Weighted clusters for the spin-1/2 ring-exchange model on a bond-depleted body-centred cubic lattice, J = (1, 0.2, 1), K = 0.5

Spins 1/2 sit on an infinite body-centred cubic lattice with 1/8 of its bonds removed. Its 3D cell has four sites (A1, A2, B1, B2), and B2(1,0,0) is B2 shifted by (1,0,0) cells. Each cell's 14 bonds form three symmetry classes:
class 1, J₁ = 1: A1–B2, A1–B2(1,0,0), A1–B2(0,−1,0), A1–B2(1,−1,0), A2–B1, A2–B1(−1,0,0), A2–B1(0,1,0), A2–B1(−1,1,0) (making sheets)
class 2, J₂ = 0.2: A1–B1, A1–B1(1,0,0), A2–B2, A2–B2(−1,0,0) (making chains)
class 3, J₃ = 1: A1–A2(0,0,1), A1–A2(1,0,1) (making chains)
H = Σ J Sᵢ·Sⱼ + K Σ R counts each bond once, with K = 0.5 and ħ = 1. Each cell has a term R on the rings A1–B1–A2(1,−1,0)–B2(1,−1,0), A1–B1–A2(1,0,0)–B2(1,0,0), A1–B1(1,0,0)–A2(1,−1,0)–B2(0,−1,0) and A1–B1(1,0,0)–A2(1,0,0)–B2. It is the cyclic permutation of the four spins plus its inverse. Bound the ground-state energy per site, e.

Bounds are rounded outwards (lower ones down, upper ones up). Unless stated otherwise, gaps and percentages come from the printed numbers.

Let c₁, c₂, c₃ be the means of ⟨S·S⟩ over each class and r that of ⟨R⟩ over the rings. Then e = 2c₁ + 0.2 c₂ + 0.5 c₃ + 0.5 r. One bond has S·S = −3/4, 1/4 at total spin 0, 1, with levels −0.75, 0.25 in classes 1 and 3; −0.15, 0.05 in class 2. R lies between −2 and 2. Term by term, e ≥ −(5/2) × 0.75 − 0.15 − 1 = −3.0250.

Any state bounds e from above. These repeat a unit along the given cell vectors, perhaps with commuting or disjoint gates on top, so that interval arithmetic can evaluate them on the infinite lattice.
optimized unit | repeated by | e ≤
eight unentangled spins | (1,0,0) (1,−1,−2) (0,1,0) | −0.675 + 10⁻⁶
one 16-site cluster | (1,1,0) (1,−1,0) (1,−1,−2) | −0.7588
one 16-site cluster joined by four 4-site gates | (1,1,0) (1,−1,0) (1,−1,−2) | −0.8044

For Anderson's cluster bound, spread one cell's total couplings, 8 for c₁, 0.8 for c₂, 2 for c₃ and 2 for r, over the matching terms in a cluster, to make an operator W. Averaged over its symmetry copies, ⟨W⟩ = 4e in the ground state, so e ≥ λ/4 for its lowest eigenvalue λ. The weights can be tuned, and other terms added with weights that cancel over equivalent places, since neither changes that average. These are five of 38 clusters tried with tuned weights, each the best trade-off of bound and simplicity in its size range, except IV, picked as a weaker contrast:
I, a class-2 bond with six of its twelve neighbours: A1, B1, B1(1,0,0), A2(0,0,1), A2(1,0,0), A2(1,−1,0), B2, B2(0,−1,0)
II, a class-2 bond with eight of its twelve neighbours: A1, B1, B1(1,0,0), A2(0,0,1), A2(1,0,0), A2(1,−1,0), B2, B2(0,−1,0), B2(1,0,0), B2(1,−1,0)
III, A1 with its eight neighbours and four further sites: A1, A2(0,0,1), A2(1,0,1), B1, B1(1,0,0), A1(1,0,0), A1(−1,0,0), A2(1,0,0), A2(1,−1,0), B2, B2(1,0,0), B2(0,−1,0), B2(1,−1,0)
IV, a class-1 square with nine of its 18 neighbours: A1, B2, A1(−1,0,0), B2(0,−1,0), A2(0,0,1), A2(1,0,1), A2(−1,0,1), B1(1,0,0), B1(−1,0,0), A2, A2(1,0,0), A2(0,−1,0), A2(1,−1,0)
V, A1 with its eight neighbours and seven further sites: A1, A2(0,0,1), A2(1,0,1), B2(0,0,1), B1, B1(1,0,0), A1(1,0,0), A1(−1,0,0), A2(1,0,0), A2(1,−1,0), B2, B2(1,0,0), B2(0,−1,0), B2(1,−1,0), A1(0,1,0), A1(0,−1,0)

The table has certified lower bounds on e, with the number of free weights in brackets. The gap is from a row's best bound to the best trial state's energy, relative to 0.9294, that state's depth below the infinite-temperature energy 0.125.
cluster | sites | bonds by class | equal weights | tuned weights | added pair terms | added four-site terms | gap | seconds
I | 8 | 6+4+1 | −1.4739 | −1.4326 (4) | none free | −1.3501 (7) | 59% | 0.2
II | 10 | 8+6+1 | −1.1897 | −1.1163 (7) | −1.1139 (12) | −1.0812 (110) | 30% | 1
III | 13 | 12+8+4 | −1.2376 | −1.0893 (5) | −1.0830 (7) | not run | 30% | 0.7
IV | 13 | 8+6+4 | −1.3887 | −1.3244 (3) | −1.3169 (6) | not run | 55% | 0.7
V | 16 | 16+10+4 | −1.2474 | −1.0880 (7) | −1.0709 (14) | not run | 29% | 16
On V, tuned weights close 36% of the gap from −1.2474 and added pair terms 3.9%. The 10 sites of II beat the 13 of IV by 0.2357.

Number the sites of III from 1 to 13. Each row's terms share its weight evenly.
for | terms | equal weight | mean in a ground state of that W | tuned weight
c₁ | 1–10, 1–11, 1–12, 1–13 | 8/3 | −0.149 | 5.6
c₁ | 4–8, 4–9, 5–8, 5–9 | 8/3 | −0.192 | 2.07
c₁ | 6–11, 6–13, 7–10, 7–12 | 8/3 | −0.293 | 0.33
c₂ | 1–4, 1–5 | 0.2 | −0.093 | 1.26
c₂ | 4–7, 5–6 | 0.2 | 0.016 | 0.19
c₂ | 8–10, 8–11, 9–12, 9–13 | 0.4 | −0.132 | −0.65
c₃ | 1–2, 1–3 | 1 | −0.108 | 2.01
c₃ | 2–7, 3–6 | 1 | −0.540 | −0.01
r | 1–4–8–11, 1–4–9–13, 1–5–8–10, 1–5–9–12 | 2 | −1.272 | 2
Equal weights let c₁ be −0.293 on 6–11 but −0.149 on the equivalent 1–10. Tuning gives these two terms the weights 0.083 and 1.4, and both means become −0.215 in a mixture of the tuned W's lowest states. For total Sᶻ = 1/2, 3/2, 5/2, 7/2, 9/2, W's lowest levels are −4.3578, −4.3578, −4.3235, −4.1816, −3.8413, and no other sector goes below the least of them. With these rounded weights, interval Cholesky factorization proves W ≥ −4.3579, so e ≥ −1.0895. The table's −1.0893 comes from a separate certificate, with the weights tuned to seven decimals.

That optimum still tells apart operators that the lattice makes equivalent. Added terms equalize the sets (a) and (b) in turn.
set | added terms | mean just before its turn | weight
(a) | S·S on 1–6, 1–7 | 0.104 | −0.23
(a) | S·S on 2–3 | 0.250 | 0.23
(b) | S·S on 4–5 | −0.016 | 0.13
(b) | S·S on 10–11, 12–13 | −0.037 | −0.13
The nine earlier weights are now 5.82, 1.97, 0.21, 1.27, 0.21, −0.68, 2, 0, 2. With this rounding, W ≥ −4.3322, so e ≥ −1.0831, a gain of 0.0064. With unrounded weights, the two steps bring 95% and 5% of the gain. The table's −1.0830 comes from a separate certificate, with the weights tuned to seven decimals.

The best lower bound is the table's entry for V with added pair terms, whose certificate isn't printed. So −1.0709 ≤ e ≤ −0.8044, which is 0.1294 to 0.3959 below the unentangled state's −0.675. Diagonalizing 20 sites with periods (2,1,0) (2,−1,−1) (1,0,1) gives an uncertified −0.9129.
uncertified mean | optimum of cluster V | best trial state | difference × coefficient in e
c₁ | −0.2243 | −0.3101 | −0.1716
c₂ | −0.0655 | −0.1972 | −0.0263
c₃ | −0.1956 | −0.2582 | −0.0313
r | −1.0229 | −0.0313 | 0.4958
The last column adds up to 0.2666, which differs from cluster V's gap of 0.2665 owing to rounding.

Retuning cluster III, without added terms, at other values of K gives these bounds, beside its uncertified means:
K | e ≥ | c₁ | c₂ | c₃ | r
−0.1 | −0.8984 | −0.35 | −0.21 | −0.26 | 0.22
0.1 | −0.8866 | −0.35 | −0.21 | −0.27 | −0.11
0.3 | −0.9414 | −0.32 | −0.18 | −0.25 | −0.45
0.7 | −1.3417 | −0.16 | −0.11 | −0.13 | −1.33
0.9 | −1.6123 | −0.15 | −0.11 | −0.11 | −1.37
1.3 | −2.1689 | −0.14 | −0.12 | −0.08 | −1.41
Used as a trial state at another K, the original ground state has energy e + (r)(K − 0.5), which can't be below that row's bound. Since e ≤ −0.8044, K = 1.3 gives r ≥ (−2.1689 + 0.8044)/0.8 ≥ −1.706 and K = −0.1 gives r ≤ (−0.8984 + 0.8044)/(−0.6) ≤ 0.157.